Electron capture from hydrogen (n = 2) into Mg¹¹⁺ (n = 15)

An electron in ℝ³ has H = −½Δ − 12/r_A − 1/r_B in atomic units, with A and B fixed R apart. In ξ = (r_A+r_B)/R and η = (r_B−r_A)/R, the level 15tπ of MgH¹²⁺ has axial angular momentum m = 1, no node in ξ and 13 nodes in η, and 16uπ has one more in η (the names are those of the united atom). How close do their energies E come for 45 ≤ R ≤ 60?

Bounds are rounded outwards (lower ones down, upper ones up). Percentages and the tables' bounds on the gap come from the printed numbers.

A's n = 15 parabolic state with n₁ = 0, n₂ = 13 has E ≈ −8/25 − 1/R − 195/(8R²) − 9875/(16R³), and B's n = 2 state with n₂ = 0 has E ≈ −1/8 − 12/R + 72/R³. To order 1/R these uncertified curves meet at 11/(39/200) = 56.4, and with all their terms at 52.8. Their combinations have 13 + 0 = 13 or 14 nodes in η.

With E = −2p²/R², 2r_Ar_B(H−E) is the sum of X = −∂(ξ²−1)∂ + 1/(ξ²−1) + p²(ξ²−1) − 13Rξ on ξ > 1 and Y = −∂(1−η²)∂ + 1/(1−η²) + p²(1−η²) − 11Rη on |η| < 1. Both levels use X's lowest eigenvalue α, with Y's 14th or 15th β. Those never coincide, so 15tπ and 16uπ can't cross. As α + β grows with p and vanishes at a level, the level is above a trial energy exactly when α + β > 0 there. On Laguerre and Legendre series, X and Y are diagonal plus a sum of squares. Dropping the squares beyond a cut gives exact floors under α and β, and zeroing the coefficients beyond it gives ceilings.
At R = 51.85 and p = 21.93, 15tπ has α ≤ −621.3 and β ≤ 620.9, so α + β ≤ −0.4, and 16uπ has α ≥ −621.4 and β ≥ 621.7, so α + β ≥ 0.3. In Y, 480.9(1−η²) − 570.4η crests at η = −0.59 with the value 650.0, 29.2 above 15tπ's β ≈ 620.8, so the electron has to tunnel from B to A.

At 51.85, cuts at N Laguerre and L Legendre terms give:
N | L | 15tπ | 16uπ | apart by at least | time
3 | 26 | [−0.920, −0.343] | [−0.823, −0.316] | overlap | 30 ms
3 | 29 | [−0.606, −0.357] | [−0.512, −0.333] | overlap | 30 ms
3 | 32 | [−0.409, −0.357] | [−0.389, −0.348] | overlap | 30 ms
4 | 35 | [−0.3627, −0.3579] | [−0.3578, −0.3561] | 0.0001 | 30 ms
4 | 38 | [−0.35859, −0.35836] | [−0.35729, −0.35706] | 0.00107 | 40 ms
5 | 41 | [−0.35840, −0.35839] | [−0.35710, −0.35709] | 0.00129 | 40 ms

From 45 to 60 the two trade places. The last column has each one's probability (uncertified) of being on B's side of the crest in Y's potential.
R | 15tπ | 16uπ | gap ≤ | on B
45 | [−0.395, −0.394] | [−0.372, −0.371] | 0.024 | 0.95, 0.08
51 | [−0.3619, −0.3618] | [−0.3590, −0.3589] | 0.0030 | 0.90, 0.10
51.5 | [−0.3597, −0.3596] | [−0.3580, −0.3579] | 0.0018 | 0.75, 0.25
51.85 | [−0.358392, −0.358391] | [−0.357092, −0.357091] | 0.00131 | 0.42, 0.58
52.2 | [−0.3576, −0.3575] | [−0.3559, −0.3558] | 0.0018 | 0.13, 0.87
53 | [−0.3563, −0.3562] | [−0.3525, −0.3524] | 0.0039 | 0.02, 0.98
60 | [−0.349, −0.348] | [−0.326, −0.325] | 0.024 | <0.01, >0.99

A table says nothing between its rows, but the product RE falls as R grows, by the virial theorem. So on a stretch [x, y] the gap is at least (y × 16uπ's floor at y − x × 15tπ's ceiling at x)/y. For instance,
on [56.5, 60], (56.5×0.351 − 60×0.326)/60 ≥ 0.00452;
on [54.5, 56.5], (54.5×0.354 − 56.5×0.339)/56.5 ≥ 0.00246;
on [53.4, 54.5], (53.4×0.3556 − 54.5×0.3462)/54.5 ≥ 0.00222;
on [51.94, 52.05], (51.94×0.35813 − 52.05×0.35641)/52.05 ≥ 0.000963;
on [51.84, 51.94], (51.84×0.35842 − 51.94×0.3568)/51.94 ≥ 0.000929;
on [51.74, 51.84], (51.74×0.35874 − 51.84×0.35713)/51.84 ≥ 0.000917;
on [47.9, 49.77], (47.9×0.3774 − 49.77×0.3612)/49.77 ≥ 0.00202;
on [45, 47.9], (45×0.394 − 47.9×0.365)/47.9 ≥ 0.00514.
17 stretches prove a gap of at least 0.000800, 33 stretches (1.6 s) prove 0.00120, and 65 stretches (3.4 s) prove 0.00128. So the least gap is in [0.00128, 0.00131], which fixes it to 2.3%; its top end is 1.0% of hydrogen's n = 2 binding energy.

The slopes of the two series differ by 11/R² − 48.8/R³ − 2068/R⁴ = 0.00345 at R = 51.9. With that, Landau–Zener theory (no bound) gives even odds of capture in one passage at the radial speed π(0.00131)²/(2 ln 2 × 0.00345) = 0.0011.